Classical spins with Kitaev terms on the diamond lattice, with J₁, J₂, K₂ and J₃

The infinite diamond lattice has sites (0,0,0), (1,1,1), repeated with periods (2,2,0), (2,0,2) and (0,2,2), with metric R² = x² + y² + z². Each site has a classical unit vector S in three dimensions, and each pair of class 1 has the energy J₁ S·S′, each pair of class 2 has the energy J₂ S·S′ + K₂ S_γS′_γ and each pair of class 3 has the energy J₃ S·S′. For the separation (x, y, z) from S to S′, n is the shortest integer vector along it, and γ is the axis on which n vanishes.

class | R² | example | pairs per site
1 | 3 | (0,0,0) to (1,1,1) | 2
2 | 8 | (0,0,0) to (2,2,0) | 6
3 | 11 | (0,0,0) to (−3,1,1) | 6

Bound the ground-state energy per site, E₀, for (J₁, J₂, K₂, J₃) = (6, 1, −2, −1), (1, 2, −2, 1), (−5, 2, 3, 1) and (4, −1, 1, −2).

Decimal bounds are rounded outwards (lower ones down, upper ones up). Gaps come from the printed bounds.

The Luttinger–Tisza method relaxes |S| = 1 on every site to ⟨|S|²⟩ = 1 on average. The energy is then a quadratic form in Fourier modes, so E₀ ≥ min λ(k), where λ is the lowest eigenvalue of Λ = ½ Σ M e^(ik·r), summed over the separations r from one sublattice to another, with M the matrix of a bond S·MS′. Here k·r = ux + vy + wz, and the sublattices are those of (0,0,0) and (1,1,1). The nonzero upper entries are
Λ(1x,1x) = Λ(2x,2x) = 2J₂(cos 2u cos 2v + cos 2u cos 2w + cos 2v cos 2w) + 2K₂ cos 2v cos 2w
Λ(1x,2x) = Λ(1y,2y) = Λ(1z,2z) = 2J₁(cos u cos v cos w − i sin u sin v sin w) + 2J₃(cos 3u cos v cos w + i sin 3u sin v sin w + cos u cos 3v cos w + i sin u sin 3v sin w + cos u cos v cos 3w + i sin u sin v sin 3w)
Λ(1y,1y) = Λ(2y,2y) = 2J₂(cos 2u cos 2v + cos 2u cos 2w + cos 2v cos 2w) + 2K₂ cos 2u cos 2w
Λ(1z,1z) = Λ(2z,2z) = 2J₂(cos 2u cos 2v + cos 2u cos 2w + cos 2v cos 2w) + 2K₂ cos 2u cos 2v

Symmetric points of the zone, with some exact eigenvalues, are:
k₁ = (0°, 0°, 0°): 6J₂ + 2K₂ − 2J₁ − 6J₃ (×3), 2J₁ + 6J₂ + 2K₂ + 6J₃ (×3)
k₂ = (90°, 0°, 0°): −2J₂ − 2K₂ (×4), 2K₂ − 2J₂ (×2)
k₃ = (90°, 45°, 0°): −2J₂ − 2K₂ (×2), −2J₂ (×4)
k₄ = (45°, 45°, 45°): J₁ − 3J₃ (×3), 3J₃ − J₁ (×3)

For (6, 1, −2, −1), the largest singular value of M is 6 in class 1, 1 in class 2 and 1 in class 3, so term by term E₀ ≥ −2·6 − 6·1 − 6·1 = −24.
In floating point, λ = −4, −6, −2, −9 at the symmetric points. The least found is −10, at k = (60°, 0°, 0°). A grid of N steps along each reciprocal period misses at most B(2π/N)²/8, where B sums bounds on Λ's second derivatives in those phases. With B = 225/8, the grids N = 8, 64, 8192 (refined only where needed, in interval arithmetic) have the least λ = −9.7377, −9.9960, −10.0000, and so prove E₀ ≥ −12.0, −10.030, −10.0001, in 3 s. The eigenvector there is linearly polarized.
Collinear spins with periods (2,0,2), (0,2,2), (2,2,−4), pointing along [−1,0,0] at (0,0,0), (5,1,1); [1,0,0] at (1,1,1), (4,0,0), have energies per site, coupling by coupling, of (−6, 0, 0, −3) and E = −9. So −10.0001 ≤ E₀ ≤ −9. Relative to the size of the upper bound, the gaps were 167% (terms) and 11% (Luttinger–Tisza).

For (1, 2, −2, 1), the largest singular value of M is 1 in class 1, 2 in class 2 and 1 in class 3, so term by term E₀ ≥ −2·1 − 6·2 − 6·1 = −20.
Here λ = 0, −8, −4, −2 at the symmetric points. The least found is −8, at k₂. With B = 51/2, the grids N = 8, 64, 8192 each have the least λ = −8, and so prove E₀ ≥ −10.0, −8.031, −8.0001, in 1 s.
Collinear spins with periods (2,0,2), (2,0,−2), (0,4,0), pointing along [0,−1,0] at (0,0,0), (3,3,1); [0,1,0] at (1,1,1), (2,2,0), have energies (0, −4, −4, 0) and E = −8. So −8.0001 ≤ E₀ ≤ −8. The gaps were 150% (terms) and 0.0013% (Luttinger–Tisza, all from the grid and rounding).

For (−5, 2, 3, 1), the largest singular value of M is 5 in class 1, 5 in class 2 and 1 in class 3, so term by term E₀ ≥ −2·5 − 6·5 − 6·1 = −46.
Here λ = 14, −10, −10, −8 at the symmetric points. The least found is −58/5, at k = (78.2°, 45°, 11.8°). With B = 45, the grids N = 8, 64, 8192 have the least λ = −11.4973, −11.5970, −11.6000, and so prove E₀ ≥ −15.0, −11.652, −11.6001, in 10 s. The eigenvector there is linearly polarized.
Coplanar spins with periods (2,0,2), (2,0,−2), (0,4,0), pointing along [0,0,1] at (0,0,0); [−1,0,0] at (1,1,1); [0,0,−1] at (2,2,0); [1,0,0] at (3,3,1), have energies (0, −4, −6, 0) and E = −10. Coplanar spins at azimuth k·r + φ on the site at r (one φ for each sublattice), with k = (90°, 90°, 11.4°), φ = (0°, 90°), all at polar angle 90° (as whenever none is given), turning right-handedly about (0,0,1) and averaged over a common phase, have energies (−1.976573, −3.374905, −5.531179, −0.333537) and E ≤ −11.2161. So −11.6001 ≤ E₀ ≤ −11.2161. The gaps were 310% (terms) and 3.4% (Luttinger–Tisza).

For (4, −1, 1, −2), the largest singular value of M is 4 in class 1, 1 in class 2 and 2 in class 3, so term by term E₀ ≥ −2·4 − 6·1 − 6·2 = −26.
Here λ = −8, 0, 0, −10 at the symmetric points. The least found is −10, at k₄. With B = 141/4, the grids N = 8, 64, 8192 each have the least λ = −10, and so prove E₀ ≥ −12.8, −10.043, −10.0001, in 1 s.
Collinear spins with periods (2,0,2), (0,2,2), (2,2,−4), pointing along [−1,0,0] at (0,0,0), (5,1,1); [1,0,0] at (1,1,1), (4,0,0), have energies (−4, 0, 0, −6) and E = −10. So −10.0001 ≤ E₀ ≤ −10. The gaps were 160% (terms) and 0.0010% (Luttinger–Tisza, all from the grid and rounding).